When does the finite-range well (1 − √r)²/r^(3/2) first bind in two dimensions, |m| = 1? Pointwise and averaged bounds

Take H = −∇² − g v(r) (ħ = 1, mass ½) in the continuum in two dimensions, with v(r) = (1 − √r)²/r^(3/2) for r < 1 and v = 0 beyond. Bound states with |m| = 1 appear at g = g₁, g₂, …. Write the radial function at zero energy as r f, and bound g₁ by iterating from f₀ = 1. Compare the start 1 − r⁴/3, and the case of |m| = 2.

Bounds are rounded outwards (lower ones down, upper ones up), and Temple's parameter ρ is rounded down. Errors and gaps come from the printed numbers.

Let h = Gf be the bounded solution of −h″ − 3h′/r = v f on r ≤ 1 with h′(1) = −2h(1), which joins on to the radial function 1/r outside. G has a positive kernel and eigenvalues 1/gⱼ, so g₁ lies between the extremes of f/Gf for any positive f (Collatz–Wielandt). Put fₙ₊₁ = Gfₙ.

v f₀ = 1/r^(3/2) − 2/r + 1/√r
f₁ = 1/3 − 4√r/5 + 2r/3 − 4r^(3/2)/21
f₀/f₁ has its minimum 1/(1/3) = 3 at r = 0, and has its maximum 1/(1/105) = 105 at r = 1.
v f₁ = 1/(3r^(3/2)) − 22/(15r) + 13/(5√r) − 244/105 + 22√r/21 − 4r/21
f₂ = 4/63 − 4√r/15 + 22r/45 − 52r^(3/2)/105 + 61r²/210 − 88r^(5/2)/945 + 4r³/315
f₁/f₂ has its minimum (1/3)/(4/63) = 21/4 = 5.25 at r = 0, and has its maximum (1/105)/(1/1890) = 18 at r = 1.
v f₂ = 4/(63r^(3/2)) − 124/(315r) + 38/(35√r) − 548/315 + 223√r/126 − 221r/189 + 185r^(3/2)/378 − 16r²/135 + 4r^(5/2)/315
f₃ = 367/39690 − 16√r/315 + 124r/945 − 152r^(3/2)/735 + 137r²/630 − 446r^(5/2)/2835 + 221r³/2835 − 370r^(7/2)/14553 + 2r⁴/405 − 16r^(9/2)/36855
f₂/f₃ has its minimum (4/63)/(367/39690) = 2520/367 ≈ 6.8665 at r = 0, and has its maximum (1/1890)/(8/189189) = 1001/80 = 12.5125 at r = 1. Then f₄ is found in the same way, but not written out.

G is symmetric, so aᵢ₊ⱼ = ∫₀¹ r³ v fᵢ fⱼ dr depends only on i + j, and each aₖ/aₖ₊₁ is a Rayleigh quotient above g₁.
a₀ = 2/5 − 2/3 + 2/7 = 2/105 ≈ 0.01904762
a₁ = 2/15 − 22/45 + 26/35 − 61/105 + 44/189 − 4/105 = 1/945 ≈ 0.001058201, a₀/a₁ = 18
a₂ = 16/189189 ≈ 0.00008457151, a₁/a₂ = 1001/80 = 12.5125
a₃ = 2297/297972675 ≈ 7.708761×10⁻⁶, a₂/a₃ = 25200/2297 ≈ 10.97083
a₄ ≈ 7.437885×10⁻⁷, a₃/a₄ = 785574/75797 ≈ 10.36418

Temple's inequality needs a number ρ ≤ g₂. Here Tr G = ∫₀¹ r v dr/2 = 1/3 ≈ 0.33333, so g₁ ≤ a₁/a₂ ≤ 12.513 gives g₂ ≥ 1/(1/3 − 1/12.513) ≥ 3.94, which is no use, being below g₁. Likewise Tr G² = 1/63 ≈ 0.015873 gives g₂ ≥ 10.2. Likewise Tr G³ = 17/13230 ≈ 0.0012850 gives g₂ ≥ 10.8. With ρ = 10.8, g₁ ≥ (ρaₖ₊₁ − aₖ)/(ρaₖ₊₂ − aₖ₊₁) if the numerator is positive. The row for fₙ gives the extremes of fₙ₋₁/fₙ, and then Temple's lower and Rayleigh's upper bound from the unrounded moments up to a₂ₙ, each pair with its relative gap.

iterate | least ratio | greatest | gap/g₁ | Temple | Rayleigh | gap/g₁
f₁ | 3.00 | 105.0 | 1040% | none | 12.52 | open
f₂ | 5.25 | 18.00 | 130% | none | 10.37 | open
f₃ | 6.86 | 12.52 | 58% | 8.37 | 9.96 | 16%
f₄ | 7.97 | 10.98 | 31% | 9.48 | 9.853 | 3.8%

A validated node count gives 9.8125 < g₁ < 9.8126, and g₂ ≈ 18.21. Measured from the middle of that interval, the last step divided the least ratio's error by 1.6 and Rayleigh's by 3.6.

Starting instead from f₀ = 1 − r⁴/3:
v f₀ = 1/r^(3/2) − 2/r + 1/√r − r^(5/2)/3 + 2r³/3 − r^(7/2)/3
f₁ = 494/1485 − 4√r/5 + 2r/3 − 4r^(3/2)/21 + 4r^(9/2)/351 − 2r⁵/105 + 4r^(11/2)/495
f₀/f₁ has its minimum 1/(494/1485) = 1485/494 ≈ 3.0061 at r = 0, and has its maximum (2/3)/(38/4095) = 1365/19 ≈ 71.842 at r = 1.
v f₁ = 494/(1485r^(3/2)) − 2176/(1485r) + 772/(297√r) − 244/105 + 22√r/21 − 4r/21 + 4r³/351 − 514r^(7/2)/12285 + 1556r⁴/27027 − 122r^(9/2)/3465 + 4r⁵/495
f₂ = 190/3003 − 1976√r/7425 + 2176r/4455 − 3088r^(3/2)/6237 + 61r²/210 − 88r^(5/2)/945 + 4r³/315 − 4r⁵/12285 + 2056r^(11/2)/2027025 − 389r⁶/324324 + 488r^(13/2)/765765 − 4r⁷/31185
f₁/f₂ has its minimum (494/1485)/(190/3003) = 1183/225 ≈ 5.2578 at r = 0, and has its maximum (38/4095)/(937/1790100) = 116280/6559 ≈ 17.728 at r = 1.
a₀ = 2/5 − 2/3 + 2/7 − 4/39 + 4/21 − 4/45 + 2/189 − 2/99 + 2/207 = 56296/3108105 ≈ 0.01811264
a₁ ≈ 0.001035764, a₀/a₁ = 23925800/1368187 ≈ 17.48723
a₂ ≈ 0.00008323247, a₁/a₂ ≈ 12.44423
So a₁/a₂ gives g₁ ≤ 12.45, an error of 27% instead of 28%, and f₁/f₂ lies between 5.25 and 17.73, a gap of 127% instead of 130%.

For |m| = 2, the radial function is r²f, −h″ − 5h′/r = v f with h′(1) = −4h(1), and aᵢ₊ⱼ = ∫₀¹ r⁵ v fᵢ fⱼ dr. From f₀ = 1:
v f₀ = 1/r^(3/2) − 2/r + 1/√r
f₁ = 1/6 − 4√r/9 + 2r/5 − 4r^(3/2)/33
f₀/f₁ has its minimum 1/(1/6) = 6 at r = 0, and has its maximum 1/(1/990) = 990 at r = 1.
v f₁ = 1/(6r^(3/2)) − 7/(9r) + 131/(90√r) − 676/495 + 106√r/165 − 4r/33
f₂ = 443/29700 − 2√r/27 + 7r/45 − 262r^(3/2)/1485 + 169r²/1485 − 424r^(5/2)/10725 + 4r³/693
f₁/f₂ has its minimum (1/6)/(443/29700) = 4950/443 ≈ 11.174 at r = 0, and has its maximum (1/990)/(1/108108) = 546/5 = 109.2 at r = 1.
a₀ = 2/9 − 2/5 + 2/11 = 2/495 ≈ 0.004040404
a₁ = 1/27 − 7/45 + 131/495 − 338/1485 + 212/2145 − 4/231 = 1/27027 ≈ 0.00003700004, a₀/a₁ = 546/5 = 109.2
a₂ = 6907/11371610250 ≈ 6.073898×10⁻⁷, a₁/a₂ = 420750/6907 ≈ 60.91646
a₃ = 197/15251336100 ≈ 1.291690×10⁻⁸, a₂/a₃ = 787398/16745 ≈ 47.02287
a₄ ≈ 3.148139×10⁻¹⁰, a₃/a₄ ≈ 41.03028
Tr G³ = 337/7567560 ≈ 0.000044532 and g₁ ≤ a₁/a₂ ≤ 60.92 allow ρ = 29.2. That is too low for Temple's inequality at f₂, so the least value of f₁/f₂ and the quotient a₃/a₄ leave 11.1 ≤ g₁ ≤ 41.1.